Rydberg blockade on a 31-site patch of the triangular lattice, at detuning Δ = 0

31 atoms sit on a triangular grid of spacing 1 (dots are empty):
   .   1   2   .   3   .
 .   .   4   5   6   7   .
   8   9  10  11  12   .
13  14  15  16  17  18  19
   .  20  21  22  23  24
 .  25  26  27  28   .   .
   .  29   .  30  31   .
A radius of 1.9 blockades 120 pairs. No such pair may be doubly excited. In units of half the Rabi frequency, H = −Σ σˣᵢ − Δk on the allowed configurations, where k counts excited atoms and Δ = 0. Bound the lowest energy E₀.

Bounds, including those on Hψ/ψ, ⟨k⟩ and the cliques' levels, are rounded outwards (lower ones down, upper ones up). Widths come from the printed bounds.

Keeping the blockade only inside the cliques {1,2,4,5}, {3,6,7,12}, {8,9,13,14}, {10,11,17}, {15,16,21,22}, {18,19,23,24}, {20,25,26,29}, {27,28,30,31} enlarges the space, which can only lower the energy. Each clique is then a superatom whose drive grows as √size, with lowest level −√4 = −2 and −√3 > −1.733, so E₀ ≥ −7×2 − 1.733 = −15.733.

Off-diagonal elements are ≤ 0, so E₀ ≥ min Hψ/ψ for any ψ > 0 (Barta). The N(k) configurations with k excitations leave at most F(k) atoms free to be excited. Take ψ = 0.51ᵏ. Then Hψ/ψ (last column) is lowest for an excited set that leaves the most free:
k | N | such a set | its free atoms | F | −k/0.51 − 0.51F ≥
0 | 1 | {} | {1…31} | 31 | −15.81
1 | 31 | {1} | {3,6,7,8,10…31} | 26 | −15.23
2 | 345 | {1,3} | {8,10,11,13…31} | 22 | −15.15
3 | 1787 | {1,3,8} | {10,11,16…31} | 18 | −15.07
4 | 4680 | {1,3,8,19} | {10,11,16,17,20,21,22,25…31} | 14 | −14.99
5 | 6348 | {1,3,8,19,31} | {10,11,16,17,20,21,22,25,26,29} | 10 | −14.91
6 | 4356 | {1,3,13,19,29,31} | {10,11,15,16,17,21,22} | 7 | −15.34
7 | 1312 | {1,3,8,10,19,22,31} | {20,25,29} | 3 | −15.26
8 | 75 | {1,3,8,10,19,20,22,31} | {} | 0 | −15.69
So this ψ gives E₀ ≥ −15.81. From above, ψ = 0.45ᵏ weights the rows by N×0.2025ᵏ ≈ 1, 6.28, 14.1, 14.8, 7.87, 2.16, 0.300, 0.0183, 0.000212. The unrounded weights give ⟨k⟩ ≥ 2.645, so E₀ ≤ −(2/0.45)⟨k⟩ ≤ −11.75.

Now let ψ be any function of k. Barta gives E₀ ≥ −15.06 if every ratio r(k) = ψ(k+1)/ψ(k) has F(k)r(k) ≤ 15.06 − k/r(k−1). Rounding each down:
  r(0) = 15.06/31 → 0.4858
  r(1) = (15.06 − 1/0.4858)/26 → 0.5
  r(2) = (15.06 − 2/0.5)/22 → 0.5027
  r(3) = (15.06 − 3/0.5027)/18 → 0.5051
  r(4) = (15.06 − 4/0.5051)/14 → 0.51
  r(5) = (15.06 − 5/0.51)/10 → 0.5256
  r(6) = (15.06 − 6/0.5256)/7 → 0.5206
  r(7) = (15.06 − 7/0.5206)/3 → 0.5379
and finally 15.06 − 8/0.5379 ≈ 0.19 ≥ 0. This is a tridiagonal eigenproblem with squared off-diagonals (k+1)F(k) = 31, 52, 66, 72, 70, 60, 49, 24. Rayleigh's upper bound replaces F(k) by its mean (k+1)N(k+1)/N(k), giving 31, 2²×345/31 ≈ 44.5, 3²×1787/345 ≈ 46.6, 4²×4680/1787 ≈ 41.9, 5²×6348/4680 ≈ 33.9, 6²×4356/6348 ≈ 24.7, 7²×1312/4356 ≈ 14.8, 8²×75/1312 ≈ 3.66.

Or each excited atom brings its own factor:
atoms | neighbours | factor | true occupation ≈
1, 3, 13, 19, 29, 31 | 1: {2,4,5,9} | 0.52 | 0.21
2, 7, 8, 24, 25, 30 | 2: {1,4,5,6,10} | 0.52 | 0.14
4, 6, 14, 18, 26, 28 | 4: {1,2,5,8,9,10,11,15} | 0.45 | 0.05
5, 9, 12, 20, 23, 27 | 5: {1,2,3,4,6,9,10,11,12,16} | 0.52 | 0.03
10, 11, 15, 17, 21, 22 | 10: {2,4,5,6,9,11,14,15,16,17,21} | 0.52 | 0.06
16 | 16: {5,9,10,11,12,15,17,20,21,22,23,27} | 0.45 | 0.08
Of the 18,935 configurations, none is worse than the first of these three:
  none excited, all free: −24×0.52 − 7×0.45 ≥ −15.630
  {4,6,14,16,18,26,28} excited, none free: −7/0.45 ≥ −15.556
  {5,7,13,15,17,19,25,27} excited, none free: −8/0.52 ≥ −15.385
So E₀ ≥ −15.630, against −15.81 with one factor.

Barta's and Rayleigh's bounds, each optimized separately, with parameters counted after symmetry and widths relative to the 12.2643 that driving provably gains:
  ψ(k), from the two tridiagonal eigenvalues (8 parameters): [−15.0591, −11.8037], 27%
  a factor per excited atom (6 parameters, 0.1 s): [−15.5242, −12.2005], 27%
  × a function of k (13 parameters, 0.2 s): [−13.9625, −12.2126], 14%
  × a factor per free atom (19 parameters, 0.4 s): [−12.6852, −12.2597], 3.5%
  × pair factors at distance 2 in the blockade graph (51 parameters, 3 s): [−12.4115, −12.2627], 1.2%
  eigenvector (all 18,935 configurations): [−12.2644, −12.2643]

Eigenvectors also give E₀ ≥ −11.5439 at Δ = −0.25 and −13.0554 at 0.25. By concavity in Δ, the ground state's ⟨k⟩ lies between 4(12.2643 − 11.5439) = 2.8816 and 4(13.0554 − 12.2643) = 3.1644.